The magnetization curve of the spin-1 Heisenberg chain of linked triangles with single-ion anisotropy

Each cell n ∈ ℤ has spins aₙ, bₙ and cₙ of length 1 (ħ = 1), and

H = H₀ − h Sᶻ_total, with H₀ = Σₙ [aₙ·bₙ + bₙ·cₙ + aₙ·cₙ + 0.75 cₙ·aₙ₊₁ − 0.25 [(aᶻₙ)² + (bᶻₙ)² + (cᶻₙ)²]].

Bound M, the ground state's Sᶻ per cell, for h ≥ 0.

Bounds on energies, M and h are rounded outwards (lower ones down, upper ones up). Widths come from the printed bounds.

Let e(h) be the ground-state energy per cell. At h = 2, the translates of

K = a₁·b₁ + b₁·c₁ + a₁·c₁ + 0.75 c₁·a₂ − 0.25 (aᶻ₂)² − 0.25 (bᶻ₁)² − 0.25 (cᶻ₁)² − 1.5 aᶻ₁ − 0.5 aᶻ₂ − 2 bᶻ₁ − 2 cᶻ₁

add up to H. The lowest sectors of K begin at −5.394 for total Sᶻ = 0 (19 states), −5.399 for 1 (16), −5.6184 for 2 (10) and −4.694 for 3 (4). So e(2) ≥ −5.619.

Below, L ≤ e comes in the same way from clusters of up to seven spins, with optimized weights. These are separate certificates, which are not printed, and L(2) = −5.382 improves on the bound from K. A matrix-product state with ⟨H₀⟩ ≤ ε and magnetization m (both rounded safely) gives e ≤ U = ε − hm, rounded up. Reversing all spins shows that M ≥ 0 for h > 0. A ground state at h is a trial state at h′, so (h′ − h)M ≤ U(h) − L(h′), and the best h′ on each side gives the last column. A cluster certificate proves M = 3 for h > 4.251.

h | ε | m | U | L | proved M
0 | −3.9145 | 0 | −3.9145 | −3.989 | within ±0.31
0.4 | −3.8697 | 0.1924 | −3.9466 | −4.037 | 0 to 0.62
0.8 | −3.4475 | 0.8193 | −4.1029 | −4.194 | 0.16 to 1.07
1.2 | −3.2959 | 1 | −4.4959 | −4.545 | 0.75 to 1.11
1.6 | −3.2959 | 1 | −4.8959 | −4.953 | 0.87 to 1.22
2 | −3.2959 | 1 | −5.2959 | −5.382 | 0.93 to 1.45
2.4 | −2.2635 | 1.4717 | −5.7955 | −5.874 | 1.05 to 1.77
2.8 | −1.5365 | 1.7513 | −6.4401 | −6.502 | 1.41 to 2.02
3.2 | −0.6615 | 2.0429 | −7.1987 | −7.248 | 1.74 to 2.30
3.6 | 0.327 | 2.334 | −8.0754 | −8.115 | 2.06 to 2.57
4 | 1.3952 | 2.6147 | −9.0636 | −9.101 | 2.37 to 2.85
4.4 | 3 | 3 | −10.2 | −10.2 | 3

The trial states stay at m ≈ 1 (1/3 of saturation) from h = 1.2 to 2, but with U − L up to 0.0861 there, M is held only loosely. The trial state at h = 1.2 has, averaged over n, ⟨aᶻₙ⟩ = 0.827, ⟨bᶻₙ⟩ = 0.864, ⟨cᶻₙ⟩ = −0.691, ⟨aₙ·bₙ⟩ = 0.852, ⟨bₙ·cₙ⟩ = −1.401, ⟨aₙ·cₙ⟩ = −1.171, ⟨cₙ·aₙ₊₁⟩ = −1.257, ⟨(aᶻₙ)²⟩ = 0.864, ⟨(bᶻₙ)²⟩ = 0.883 and ⟨(cᶻₙ)²⟩ = 0.786.

At h = 1.6, the rows 1.2 and 2 give (−4.545 + 4.8959)/0.4 ≤ M ≤ (−4.8959 + 5.382)/0.4. That interval depends on the cluster (a run of sites in the order a₁, b₁, c₁, a₂, …) as follows. The row a₁…a₂ beats the −5.619 of K on the same cluster, because K has simple weights in place of the optimal ones.

best of up to three clusters of each length, by the sum of both L | L(1.2) | L(2) | M(1.6) | width, as a part of saturation | time
a₁…a₂ | −4.723 | −5.611 | 0.43 to 1.79 | 45% | 0.05 s
c₁…a₃ | −4.64 | −5.436 | 0.63 to 1.36 | 24% | 0.1 s
a₁…c₂ | −4.589 | −5.415 | 0.76 to 1.30 | 18% | 0.2 s
first table (up to 7 spins) | −4.545 | −5.382 | 0.87 to 1.22 | 12% | 1 s

The rounded table can't prove an exactly flat plateau, but it limits how wide one can be. A state of magnetization M has ⟨H₀⟩ ≥ L + hM for every row of the first table. To be a ground state it must lie at or below every trial energy, which is possible only between the fields listed here for chosen values of M.

M | ⟨H₀⟩ ≥ | lowest h | highest h
0 | −3.989 | 0 | (−3.8697 + 3.989)/0.1924 ≤ 0.63
1 | −3.345 | (−3.345 + 3.8697)/(1 − 0.1924) ≥ 0.64 | (−2.2635 + 3.345)/(1.4717 − 1) ≤ 2.30
2 | −0.848 | (−0.848 + 1.5365)/(2 − 1.7513) ≥ 2.76 | (0.327 + 0.848)/(2.334 − 2) ≤ 3.52